Counting the levels of an electron and the charges 5 and −4 under −0.5 at R = 6

An electron in ℝ³ has H = −½Δ − 5/r_A + 4/r_B in atomic units, with A and B fixed 6 apart. How many states, not counting spin, lie below E = −0.5?

Intervals for energies are rounded outwards (lower ends down, upper ends up). The percentage comes from the printed numbers.

The united atom, of charge 1, has n < 1 there, or 0 states. Separate atoms, each shifted by the other charge over R, have 1 + 4 + 9 = 14 on A under −7/6. The classical phase space holds 12.6. None of this is a proof.

With ξ = (r_A+r_B)/6, η = (r_B−r_A)/6 and axial angular momentum ±m, 2r_Ar_B(H + 0.5) splits into
X = −∂(ξ²−1)∂ + m²/(ξ²−1) + 9(ξ²−1) − 6ξ and Y = −∂(1−η²)∂ + m²/(1−η²) + 9(1−η²) − 54η.
Its positive prefactor keeps the number of negative directions, so each pair of eigenvalues with αᵢ + βⱼ < 0 is one level under −0.5, whose united-atom name has l = j+m and n = i+l+1. On Laguerre and Legendre series X and Y are diagonal plus squares. Dropping all squares gives αᵢ ≥ 6(2i+m+1) − m²/4 − 6 and βⱼ ≥ l(l+1) − 54. Keeping the squares among the first N and L coefficients raises these floors, and setting the other coefficients to zero gives ceilings. That brackets the number of levels at each m:
N | L | m=0 | m=1 | m=2 | m≥3 | states | time
0 | 0 | 0–24 | 0–18 | 0–12 | 0–10 | 0–104 | 1 ms
2 | 3 | 2–17 | 2–10 | 1–5 | 0–1 | 8–49 | 10 ms
3 | 5 | 5–9 | 2–4 | 1 | 0 | 11–19 | 10 ms
4 | 7 | 5–6 | 3 | 1 | 0 | 13–14 | 10 ms
5 | 9 | 6 | 3 | 1 | 0 | 14 | 20 ms

Here are the eigenvalues, each certified to a unit in its last place, and the last β with which each α has a negative sum. All of them grow with m, so the first empty m ends the list.
m = 0: α = 0.000, 13.769, 30.465, 49.586, …; β = −42.631, −20.448, −0.200, 17.941, …. 0.000 pairs up to −0.200 (1sσ to 3dσ); 13.769 pairs up to −20.448 (2sσ, 3pσ); 30.465 pairs up to −42.631 (3sσ).
m = 1: α = 6.0, 21.4, 39.3, …; β = −30.9, −9.6, 9.7, …. 6.0 pairs up to −9.6 (2pπ, 3dπ); 21.4 pairs up to −30.9 (3pπ).
m = 2: α = 12.0, 28.8, …; β = −18.6, 1.8, …. 12.0 pairs up to −18.6 (3dδ).
m = 3: α = 18.0, …; β = −5.8, …. No sum is negative.
That makes exactly 6 + 2×(3 + 1) = 14 states.

Compared with the united atom, 1sσ, 2pσ, 2sσ, 2pπ, 3pπ, 3pσ, 3dσ, 3dδ, 3sσ and 3dπ have sunk below −0.5. The last level in is 3dσ, in [−0.512, −0.511], and the first out is 4sσ, in [−0.377, −0.376]. Phase space was 10% too low.

At R = 3, X's last terms become 2.25(ξ²−1) − 3ξ, and Y's 2.25(1−η²) − 27η.
m = 0: α = 0.000, 7.634, 17.742, 29.814, …; β = −19.642, −5.276, 7.432, …. 0.000 pairs up to −5.276 (1sσ, 2pσ); 7.634 pairs up to −19.642 (2sσ); 17.742 pairs up to −19.642 (3sσ).
m = 1: α = 3.00, 12.03, …; β = −11.83, 1.82, …. 3.00 pairs up to −11.83 (2pπ).
m = 2: α = 6.0, …; β = −3.4, …. No sum is negative.
That makes exactly 4 + 2×(1) = 6 states. From R = 6, the list loses 3dδ, 3dπ, 3dσ, 3pπ and 3pσ.

At R = 12, X's last terms become 36(ξ²−1) − 12ξ, and Y's 36(1−η²) − 108η.
m = 0: α = 0.000, 25.865, 55.043, 87.112, 121.795, …; β = −89.732, −54.059, −20.793, 9.886, …. 0.000 pairs up to −20.793 (1sσ to 3dσ); 25.865 pairs up to −54.059 (2sσ, 3pσ); 55.043 pairs up to −89.732 (3sσ); 87.112 pairs up to −89.732 (4sσ).
m = 1: α = 12.0, 39.6, 70.3, 103.7, …; β = −71.2, −36.7, −4.6, …. 12.0 pairs up to −36.7 (2pπ, 3dπ); 39.6 pairs up to −71.2 (3pπ); 70.3 pairs up to −71.2 (4pπ).
m = 2: α = 24.0, 53.3, …; β = −52.2, −18.9, …. 24.0 pairs up to −52.2 (3dδ).
m = 3: α = 36.0, …; β = −32.9, …. No sum is negative.
That makes exactly 7 + 2×(4 + 1) = 17 states. From R = 6, the list gains 4pπ and 4sσ.